Free energy of a mixed-spin Heisenberg cluster of six sites

Quantum spins a, d, e, f of size 3/2 and b, c of size 1/2 have H = ΣJ S·S′ = a·b + a·c + a·e + b·c + b·d + b·f + c·d + c·f. With ħ and Boltzmann's constant 1, bound F = −T ln Z at T = 1.

Bounds are rounded outwards (lower ones down, upper ones up), and the gaps between them come from the printed numbers.

There are 4⁴ × 2² = 1024 states. With X = S(S + 1) = 15/4 and 3/4, the means mₙ of Hⁿ over them are m₁ = 0, m₂ = ΣJ²XX′/3 = (6×(3/4)×(15/4) + (15/4)² + (3/4)²)/3 = 21/2 and, with three triangles, abc, bcd and bcf, m₃ = (2/3)ΣΠ(JX) − ΣJ³XX′/6 = (2/3)(3×135/64) − (63/2)/6 = −33/32. Exact integer traces give the next ones as 9087/32, −17985/128, 698967/64, −7539273/512.

Adding angular momenta, b·(a + d + f) ≥ −11/4, c·(a + b + d + f) ≥ −3 and a·e ≥ −15/4, so H ≥ −19/2. Parallel spins give the ceiling 7.

Z/1024 is the mean over the spectrum of φ(x) = exp(−x), whose derivatives alternate in sign. A Gauss, Radau or Lobatto rule replaces the spectrum by a few weighted nodes with the same first K moments. It fixes none, one or both of those two ends as nodes, and the others are the roots of an orthogonal polynomial. By Hermite's remainder it overestimates Z if it has a node at −19/2, and otherwise underestimates it.
K = 2: Radau gives (42/403) φ(−19/2) + (361/403) φ(21/19) ≈ 1392 + 0.3, so F ≥ −14.171.
   Radau gives (14/17) φ(−3/2) + (3/17) φ(7) ≈ 3.691 + 0.0002, so F ≤ −8.237.
K = 3: Lobatto gives 0.04921 φ(−19/2) + 0.8306 φ(−0.4503) + 0.1202 φ(7) ≈ 657.4 + 1.3 + 0.0001, so F ≥ −13.422.
   Gauss, from the roots of 112x² + 11x − 1176, gives 0.4924 φ(−3.290) + 0.5076 φ(3.192) ≈ 13.22 + 0.02, so F ≤ −9.514.
K = 4: Radau, from the roots of 56496x² − 107048x − 468759, gives 0.022038 φ(−19/2) + 0.60723 φ(−2.085) + 0.37073 φ(3.980) ≈ 294.4 + 4.9 + 0.007, so F ≥ −12.633.
   Radau, from the roots of 140448x² + 428624x − 852459, gives 0.3036 φ(−4.424) + 0.6275 φ(1.372) + 0.06891 φ(7) ≈ 25.33 + 0.16 + 6×10⁻⁵, so F ≤ −10.169.
K = 5: Lobatto, from the roots of x² + 1.110x − 6.944, gives 0.011883 φ(−19/2) + 0.4200 φ(−3.248) + 0.5141 φ(2.138) + 0.05402 φ(7) ≈ 158.75 + 10.81 + 0.06 + 5×10⁻⁵, so F ≥ −12.066.
   Gauss, from the roots of x³ + 0.58629x² − 26.987x − 5.1248, gives 0.17591 φ(−5.4044) + 0.6111 φ(−0.1894) + 0.2130 φ(5.007) ≈ 39.12 + 0.74 + 0.001, so F ≤ −10.616.
K = 6: Radau, from the roots of x³ − 2.0239x² − 22.041x + 16.532, gives 0.0070626 φ(−19/2) + 0.2817 φ(−4.186) + 0.55735 φ(0.7194) + 0.15392 φ(5.490) ≈ 94.4 + 18.5 + 0.3 + 0.0006, so F ≥ −11.661.
   Radau, from the roots of x³ + 4.6266x² − 14.657x − 29.648, gives 0.1000 φ(−6.217) + 0.5044 φ(−1.529) + 0.3547 φ(3.119) + 0.04092 φ(7) ≈ 50.12 + 2.33 + 0.02 + 4×10⁻⁵, so F ≤ −10.891.

Twenty traces took 0.3 s. Gaps are relative to −T ln 1024 − F, which is 4.23 at the last row's midpoint, and some odd K are skipped.
K | F ≥ | F ≤ | gap
6 | −11.661 | −10.891 | 18%
7 | −11.419 | −11.052 | 8.7%
8 | −11.267 | −11.117 | 3.5%
9 | −11.199 | −11.144 | 1.3%
10 | −11.176 | −11.156 | 0.47%
12 | −11.1632 | −11.1615 | 0.040%
14 | −11.16214 | −11.16202 | 0.0028%
16 | −11.1620576 | −11.1620524 | 0.00012%
17 | −11.1620548 | −11.1620536 | 2.8×10⁻⁵%
For the lower bound at K = 6, the bond-by-bond floor −12 gives −12.528, and the floor −8.45 from a certified diagonalization gives −11.393.

The susceptibility has χT = tr M²e^(−H/T)/Z, with M = ΣSᶻ. The same rules bound that trace, on the spectrum weighted by M², and it is divided by the opposite bound on Z. The mean of M² over all states is ΣX/3 = 11/2, that of M²H is (2/9)ΣJXX′ = 7, and higher powers of H give 1113/16, 13453/64, 16859/8, 2021227/256. With K = 12:
T | F ≥ | F ≤ | χT ≥ | χT ≤
4 | −29.021 | −29.020 | 4.109 | 4.110
2 | −16.331 | −16.330 | 3.311 | 3.312
1 | −11.164 | −11.161 | 2.64 | 2.66
1/2 | −9.52 | −9.41 | 1.86 | 3.01
1/4 | −9.35 | −8.73 | 0.15 | 31.27